Band bottom of a tetragonal array of quantum dots with space group P4/mmm

A particle in the infinite continuum has H = −∇²/(4π²) + V. The cell is spanned by perpendicular vectors of lengths 1, 1 and 1.5. With centres in fractional coordinates, V = −0.3 in a ball of radius 0.36 centred at (0, 0, 0); and V = 0 elsewhere. Bound its least energy E₀.

Bounds are rounded outwards (lower ones down, upper ones up), and each term in a sum's upper bound is rounded up. Percentage widths come from the printed numbers.

The balls fill f = (4π/3)×0.36³/1.5 ≈ 0.130288 of the cell. So ⟨V⟩ ≈ −0.039086, its variance is σ² ≈ 0.01020, and −0.3 ≤ E₀ ≤ −0.0390. Wave vectors are listed in the reciprocal basis, so exp(2πi G·r) is periodic for integers G = (h, j, l), and |G|² = h² + j² + (4/9)l². The ground state is periodic, and every wave but the constant has kinetic energy t = |G|² ≥ 4/9. Temple's bound is ⟨V⟩ − σ²/(4/9 − 0.3 − ⟨V⟩) ≥ −0.0947. Capping all those t at 4/9 lowers H to 4/9 + V minus 4/9 times the projector on the constant. So E is a lower bound if 4/9 + V − E is positive, with harmonic mean at least 4/9. At E = −0.0781 that mean is 1/(0.130288/(4/9 − 0.2219) + 0.869712/(4/9 + 0.0781)) ≈ 0.44448.

The Fourier coefficients are V(G) = V f F S, where F = 3(sin x − x cos x)/x³ at x = 2π|G| × radius, and S is the mean of exp(−2πi G·r) over the centres. Let w sum |V(G)|² over a set of equivalent G, so that by Parseval the w total σ². Off the constant, H ≥ t − 0.3, so by the Schur complement any E below 13/90 with Σ w/(t − 0.3 − E) ≤ ⟨V⟩ − E is a lower bound. Try E = −0.0548, with F and w calculated from unrounded values:

G | count | t | x | F | S | w | w/(t − 0.2452) ≤
(0, 0, 1) | 2 | 4/9 | 1.51 | 0.790 | 1 | 0.001908 | 0.00958
(1, 0, 0) | 4 | 1 | 2.26 | 0.573 | 1 | 0.002010 | 0.00267
(1, 0, 1) | 8 | 13/9 | 2.72 | 0.431 | 1 | 0.002275 | 0.00190
(0, 0, 2) | 2 | 16/9 | 3.02 | 0.341 | 1 | 0.000355 | 0.00024
(1, 1, 0) | 4 | 2 | 3.20 | 0.287 | 1 | 0.000505 | 0.00029
(1, 1, 1) | 8 | 22/9 | 3.54 | 0.195 | 1 | 0.000466 | 0.00022
(1, 0, 2) | 8 | 25/9 | 3.77 | 0.138 | 1 | 0.000232 | 0.00010
(1, 1, 2) | 8 | 34/9 | 4.40 | 0.015 | 1 | 2.63×10⁻⁶ | 0.00001

The remaining 0.00245, or 24% of σ², has t ≥ 4 and adds at most 0.00066. The total, 0.01567, is under ⟨V⟩ − E ≥ 0.01571, so E₀ ≥ −0.0548, which beats −0.0781.

In real space, cut out a ball of radius 0.5 around each dot, with a free (Neumann) wall, which can only lower the energy. These don't overlap, and H ≥ 0 between them. At E = −0.1197 the radial solution sin(qr)/r has q ≈ 2.668, no node, and u′/u ≈ −0.912 at r = 0.36. The outer solution, with decay rate 2.174 and no slope at the wall, has the lower value −0.913 there. Joined, they make a positive u with Hu ≥ Eu, so E₀ ≥ −0.1197, which is no better than −0.0548.

Now keep all waves below t = Λ, and write [g] for a function's matrix in them. Schur's bound subtracts ([V²] − [V]²)/(Λ − 0.3 − E) from [V]. Capping the kinetic energy at Λ replaces [V] by [1/(Λ + V − E)]⁻¹ − Λ + E, since a positive g is at least [1/g]⁻¹. Either way, E is a lower bound if t plus that matrix has no eigenvalue below E.

waves | Λ | Ritz (upper) | Schur | capped | width/(⟨V⟩ − E₀) | time
1 | 4/9 | −0.039 | −0.084 | −0.079 | 378% | 3 ms
17 | 2 | −0.0485 | −0.0516 | −0.0513 | 26% | 3 ms
45 | 4 | −0.04943 | −0.05028 | −0.05025 | 7.8% | 5 ms
145 | 76/9 | −0.04958 | −0.04986 | −0.04986 | 2.6% | 22 ms
375 | 16 | −0.04962 | −0.04975 | −0.04975 | 1.2% | 0.2 s
1009 | 265/9 | −0.049658 | −0.049701 | −0.049701 | 0.41% | 2.2 s

So −0.049701 ≤ E₀ ≤ −0.049658. The table's percentages take ⟨V⟩ − E₀ as 0.010572. From 145 waves on, the width falls about as Λ^−1.5. The Ritz state has kinetic energy 0.013, and 21% of its weight in the balls, which fill 13%.

Second-order perturbation theory has Σw/t ≈ 0.00429 + 0.00201 + 0.00158 + 0.00020 + 0.00025 + 0.00019 + 0.00008 + 7×10⁻⁷, plus at most 0.00062. Its energy, in [−0.0484, −0.0476], is provably too high.

At other strengths:

V scaled by | ⟨V⟩ | capped, one wave | E₀ from 375 waves
−1 | 0.0391 | 0.0241 | [0.03166, 0.03174]
0.25 | −0.0098 | −0.0115 | [−0.01036, −0.01034]
1 | −0.0391 | −0.0781 | [−0.04975, −0.04962]
4 | −0.1563 | −0.8385 | [−0.4103, −0.4073]